Seven strictly correlated electrons in a row of four Gaussian dots

On a continuous line, the density ρ is a sum of normalized peaks, with weights 1.75 for exp(−x²), 1 for exp(−(x − 3)²), 1 for exp(−(x − 7)²) and 3.25 for exp(−(x − 10)²). Pairs at distance d repel with w = 1/(d + 1). V is the least mean repulsion of any plan, a joint distribution of the seven positions with density ρ.

Bounds on the repulsion are rounded outwards (lower ones down, upper ones up). Gaps come from the printed numbers.

Let N(x) be the mean number to the left of x. For falling, convex w, Seidl's plan is optimal (Colombo, De Pascale and Di Marino): draw t uniformly from (0, 1), and put the electrons where N(x) = t, t + 1, t + 2, t + 3, t + 4, t + 5 and t + 6. It keeps the count in every interval as steady as whole numbers allow. Here the electrons' territories meet at x = 0.13, 2.52, 6.52, 9.00, 9.79 and 10.36.

To bound its energy, cut t into K equal slices. Since w is convex, a pair's mean repulsion in a slice is at least w at its mean distance (Jensen), and at most the chord of w there, drawn across all distances that the positions' ranges allow (w at the least, if they are unbounded). For K = 5, with the chords from unrounded positions:
t | ranges of the positions | mean positions | repulsion ≥ | ≤
0 to 0.2 | −∞ to −0.85, 0.13 to 0.34, 2.52 to 2.91, 6.52 to 6.91, 9.00 to 9.23, 9.79 to 9.90, 10.36 to 10.49 | −1.196, 0.233, 2.724, 6.724, 9.122, 9.849, 10.419 | 4.656 | 4.813
0.2 to 0.4 | −0.85 to −0.53, 0.34 to 0.59, 2.91 to 3.27, 6.91 to 7.27, 9.23 to 9.41, 9.90 to 10.01, 10.49 to 10.63 | −0.6765, 0.4634, 3.0898, 7.0897, 9.3219, 9.9590, 10.5581 | 4.801 | 4.831
0.4 to 0.6 | −0.53 to −0.29, 0.59 to 0.96, 3.27 to 3.73, 7.27 to 7.73, 9.41 to 9.55, 10.01 to 10.12, 10.63 to 10.82 | −0.4021, 0.7616, 3.4852, 7.4833, 9.4786, 10.0683, 10.7234 | 4.853 | 4.889
0.6 to 0.8 | −0.29 to −0.08, 0.96 to 1.88, 3.73 to 5.84, 7.73 to 8.55, 9.55 to 9.68, 10.12 to 10.24, 10.82 to 11.09 | −0.180, 1.348, 4.460, 8.111, 9.613, 10.179, 10.944 | 4.900 | 5.043
0.8 to 1 | −0.08 to 0.13, 1.88 to 2.52, 5.84 to 6.52, 8.55 to 9.00, 9.68 to 9.79, 10.24 to 10.36, 11.09 to ∞ | 0.025, 2.249, 6.241, 8.805, 9.735, 10.295, 11.396 | 5.027 | 5.299

Averaging over the slices, with the last upper bound standing for V in gap/V:
K | V ≥ | V ≤ | gap/V | time
1 | 4.77 | 7.60 | 58% | 0.03 s
2 | 4.81 | 5.50 | 14% | 0.04 s
5 | 4.8474 | 4.9750 | 2.6% | 0.09 s
20 | 4.8549 | 4.8681 | 0.27% | 0.3 s
100 | 4.85560 | 4.85694 | 0.028% | 2 s
500 | 4.855670 | 4.855844 | 0.0036% | 8 s

The dual certificate is the Kantorovich potential u, whose slope at x is the leftward force from the other electrons when one is at x. With u(−∞) = 0, uncertified and from unrounded positions:
x | ρ | N(x) | the others | u′ | u
−1 | 0.36 | 0.138 | 0.3, 2.8, 6.8, 9.2, 9.9, 10.4 | 0.27 | 1.06
0 | 0.99 | 0.875 | 2.2, 6.2, 8.8, 9.7, 10.3, 11.3 | 0.15 | 1.32
1 | 0.37 | 1.615 | −0.3, 3.8, 7.8, 9.6, 10.1, 10.8 | −0.08 | 1.27
2 | 0.23 | 1.825 | −0.1, 6.0, 8.6, 9.7, 10.3, 11.1 | −0.02 | 1.23
3 | 0.56 | 2.250 | −0.8, 0.4, 7.0, 9.3, 9.9, 10.5 | −0.03 | 1.21
4 | 0.21 | 2.671 | −0.2, 1.2, 8.0, 9.6, 10.2, 10.9 | −0.01 | 1.19
5 | 0.021 | 2.750 | −0.1, 1.6, 8.3, 9.6, 10.2, 11.0 | 0.05 | 1.21
6 | 0.21 | 2.829 | 0.0, 2.0, 8.6, 9.7, 10.3, 11.1 | 0.12 | 1.30
7 | 0.56 | 3.250 | −0.8, 0.4, 3.0, 9.3, 9.9, 10.5 | 0.14 | 1.43
8 | 0.24 | 3.679 | −0.2, 1.2, 4.0, 9.6, 10.2, 10.9 | 0.24 | 1.61
9 | 0.68 | 4.003 | −2.1, 0.1, 2.5, 6.5, 9.8, 10.4 | 0.37 | 1.95
10 | 1.8 | 5.375 | −0.6, 0.6, 3.2, 7.2, 9.4, 10.6 | −0.10 | 2.24
11 | 0.67 | 6.744 | −0.1, 1.5, 4.8, 8.3, 9.6, 10.2 | −0.60 | 1.74

Moving the peaks, with their shapes fixed (K = 200):
centres | V ≥ | V ≤
0, 1.5, 3.5, 5 | 6.71414 | 6.71480
0, 2.25, 5.25, 7.5 | 5.55103 | 5.55162
0, 4.5, 10.5, 15 | 4.08577 | 4.08636
0, 6, 14, 20 | 3.66967 | 3.67037